Weighted cluster bounds for the spinless t–V model on the chain of edge-sharing hexagons at n = 1/2

Spinless fermions move on an infinite one-dimensional lattice with sites A, B, C and D in each cell. Each cell's bonds, with the far end's cell offset in brackets, are of two types:
  α (legs): A–B, C–D, B–A(1), D–C(1), with t = 1, V = −1
  β (rungs): A–C, with t = 0.5, V = −0.5
Coordination numbers are 3 for A and C, and 2 for B and D.

  H = Σ_bonds [−t T_ij + V q_i q_j],

with T_ij = c†_i c_j + h.c. and q_i = n_i − ½. There are n = 1/2 fermions per site, or 2 per cell, and e is the ground-state energy per site. How well do clusters of 2 to 14 sites bound e from below?

Bounds are rounded outwards (lower ones down, upper ones up). Unless stated otherwise, gaps and percentages come from the printed numbers.

Single bonds. First write H as a sum of two-site operators h.
  α, 4 per cell (1 = A, 2 = B): h = −T_12 − q_1 q_2. With N = 0 to 2 fermions the lowest levels are −0.25, −0.75 and −0.25.
  β, 1 per cell (1 = A, 2 = C): h = −0.5 T_12 − 0.5 q_1 q_2. The levels are −0.125, −0.375 and −0.125.
The minima add, so e ≥ [4 × (−0.75) − 0.375]/4 ≥ −0.8438.

Upper bounds come from trial states. Uncorrelated sites, filled at random, have energy 0. A Hartree–Fock state with about equal densities on equivalent sites gives e ≤ −0.55767. Matrix-product states of bond dimension 16, 40 and 100 give e ≤ −0.57065, −0.57093 and −0.57094. A gap is the distance from a lower bound to −0.57094, relative to the energy 0.57094 gained over the uncorrelated sites.

Anderson's clusters. Averaging a ground state over the lattice's symmetries keeps its energy and gives equivalent terms equal means. The equivalent sites are A ~ C and B ~ D. So if a cluster operator h has the same total coefficient, for each type of term, as one cell of H, then 4e = ⟨h⟩, which is at least the lowest level λ of h over all sectors of particle number. Particle–hole symmetry makes a chemical potential unnecessary. A cluster's means refer to the lowest state of h, or to a mixture if there are several. The table gives the lower bound on e when each total is shared equally, and when the shares are optimized. Sites are named by position, so B1 is site B of cell 1.
row | sites | shape | bonds | largest sector | equal weights | optimized | gap | seconds
(a) | A0 B0 C0 | path | 1α 1β | 3 | −0.76446 | −0.76446 | 34% | <0.1
(b) | A0 B0 C0 D0 | path | 2α 1β | 6 | −0.76446 | −0.76446 | 34% | <0.1
(c) | B0 A1 B1 C1 | star | 2α 1β | 6 | −0.61489 | −0.61489 | 7.7% | <0.1
(d) | A0 B0 C0 D0 A1 | path | 3α 1β | 10 | −0.67096 | −0.65175 | 14% | <0.1
(e) | A0 B0 A1 B1 C1 | tree | 3α 1β | 10 | −0.63307 | −0.60884 | 6.6% | <0.1
(f) | A0 B0 C0 D0 A1 C1 | 6-ring | 4α 2β | 20 | −0.65174 | −0.65174 | 14% | <0.1
(g) | A0 B0 A1 B1 C1 A2 | tree | 4α 1β | 20 | −0.63798 | −0.60519 | 6.0% | <0.1
(h) | A0 B0 C0 D0 A1 B1 C1 | 6-ring, one dangling site | 5α 2β | 35 | −0.62712 | −0.60872 | 6.6% | 0.2
(i) | A0 B0 D0 A1 B1 C1 D1 | tree | 5α 1β | 35 | −0.62038 | −0.60827 | 6.5% | 0.1
(j) | A0 B0 C0 D0 A1 B1 C1 D1 | 6-ring, two dangling sites | 6α 2β | 70 | −0.62702 | −0.60820 | 6.5% | 0.3
(k) | A0 B0 C0 D0 A1 B1 C1 D1 A2 | 6-ring, three dangling sites | 7α 2β | 126 | −0.61631 | −0.59461 | 4.1% | 0.4
(l) | B0 D0 A1 B1 C1 D1 A2 B2 C2 | 6-ring, three dangling sites | 7α 2β | 126 | −0.60658 | −0.58812 | 3.0% | 0.5
(m) | A0 B0 C0 D0 A1 B1 C1 D1 A2 C2 | two 6-rings | 8α 3β | 252 | −0.62016 | −0.59346 | 3.9% | 0.3
(n) | B0 D0 A1 B1 C1 D1 A2 B2 C2 D2 | 6-ring, four dangling sites | 8α 2β | 252 | −0.59244 | −0.58692 | 2.8% | 0.2
(o) | A0 B0 C0 D0 A1 B1 C1 D1 A2 B2 C2 D2 | two 6-rings, two dangling sites | 10α 3β | 924 | −0.60339 | −0.58662 | 2.7% | 1
(p) | A0 B0 C0 D0 A1 B1 C1 D1 A2 B2 C2 D2 A3 C3 | three 6-rings | 12α 4β | 3432 | −0.60599 | −0.58234 | 2.0% | 3
(q) | B0 D0 A1 B1 C1 D1 A2 B2 C2 D2 A3 B3 C3 D3 | two 6-rings, four dangling sites | 12α 3β | 3432 | −0.58574 | −0.57969 | 1.5% | 3
With equal weights (d), (e), (f), (g), (h), (i), (j), (k), (m), (o) and (p) each lose to some smaller cluster. At equal size, optimized (g) beats (f), (i) beats (h), (n) beats (m) and (q) beats (p) despite having fewer bonds.

Number the sites as listed, from 1. Row (d) has bonds α 12 25 34, β 13. Its optimized weights round to
  h = −1.76 T_12 − 1.82 T_25 − 0.42 T_34 − 0.5 T_13 − 1.43 q_1 q_2 − 2.09 q_2 q_5 − 0.48 q_3 q_4 − 0.5 q_1 q_3.
With 0, 1, 2, … fermions the lowest levels are about −1.13, −2.35, −2.607, −2.607, −2.35, −1.13. The proved minimum gives e ≥ −2.60699/4 ≥ −0.65175.

Row (e) has bonds α 12 23 34, β 35. Its optimized weights round to
  h = −0.46 T_12 − 1.74 T_23 − 1.8 T_34 − 0.5 T_35 − 1.18 q_1 q_2 − 1.35 q_2 q_3 − 1.47 q_3 q_4 − 0.5 q_3 q_5.
The levels are about −1.13, −2.436, −2.435, −2.435, −2.436, −1.13. The proved minimum gives e ≥ −2.43647/4 ≥ −0.60912. A separate certificate, not shown, has less rounded coefficients, and its own minimum over all particle numbers gives −0.60884.

Row (g) has bonds α 12 23 34 46, β 35. Its optimized weights round to
  h = −0.79(T_12 + T_46)/2 − 3.21(T_23 + T_34)/2 − 0.5 T_35 − 1.4(q_1 q_2 + q_4 q_6)/2 − 2.6(q_2 q_3 + q_3 q_4)/2 − 0.5 q_3 q_5.
The levels are about −1.13, −2.27, −2.393, −2.421, −2.393, −2.27, −1.13. The proved minimum gives e ≥ −2.42074/4 ≥ −0.60519.

Row (l) has bonds α 13 25 34 47 56 69 78, β 35 79. In its certificate, h is the sum over rows of the coefficient times the average of the operators.
operators | equal share | mean at equal shares (uncertified) | optimized coefficient, rounded
T_ij on α bonds, total −4:
  T_13 | 1/7 | 0.72 | −0.76
  T_25 | 1/7 | 0.79 | −0.06
  T_34 | 1/7 | 0.59 | −1.2
  T_47 | 1/7 | 0.58 | −1.17
  T_56 | 1/7 | 0.54 | −0.04
  T_69 | 1/7 | 0.80 | −0.05
  T_78 | 1/7 | 0.71 | −0.72
T_ij on β bonds, total −0.5:
  T_35 | 1/2 | 0.23 | −0.26
  T_79 | 1/2 | 0.29 | −0.24
q_i q_j on α bonds, total −4:
  q_1 q_3 | 1/7 | −0.11 | −0.81
  q_2 q_5 | 1/7 | −0.15 | −0.1
  q_3 q_4 | 1/7 | −0.06 | −1.14
  q_4 q_7 | 1/7 | −0.06 | −1.09
  q_5 q_6 | 1/7 | −0.05 | −0.02
  q_6 q_9 | 1/7 | −0.15 | −0.1
  q_7 q_8 | 1/7 | −0.11 | −0.74
q_i q_j on β bonds, total −0.5:
  q_3 q_5 | 1/2 | −0.002 | −0.29
  q_7 q_9 | 1/2 | −0.01 | −0.21
The levels are about −1.13, −1.98, −2.336, −2.354, −2.352, −2.352, −2.354, −2.336, −1.98, −1.13. The proved minimum gives e ≥ −2.35360/4 = −0.58840. A separate certificate with less rounded coefficients gives −0.58812. Equal weights let ⟨T_69⟩ exceed ⟨T_56⟩ by 0.26, and the optimum brings both to about 0.63.

Reweighting (l) gains 0.01846, or 52% of its gap at equal weights. By the unrounded bounds of separate runs, reweighting only T_ij gives 84% of that gain and only q_i q_j gives 54%.

The gap 0.01718 of (l) splits among the terms of H by the difference of their uncertified means:
term | coefficient per site | mean in the bound | in the best trial state | part of the gap
T_ij on α bonds | −1 | 0.63163 | 0.60364 | 0.02799
T_ij on β bonds | −0.125 | 0.27575 | 0.30428 | −0.00357
q_i q_j on α bonds | −1 | −0.07796 | −0.06937 | −0.00859
q_i q_j on β bonds | −0.125 | −0.00026 | −0.01092 | 0.00133
These approximate parts add up to 0.01716.

Result: −0.57969 ≤ e ≤ −0.57094, a gap of 1.5%. The lower bound comes from row (q), by a separate certificate that is not shown. The best mean-field energy found, −0.55767, is too high by 0.01327 to 0.02202.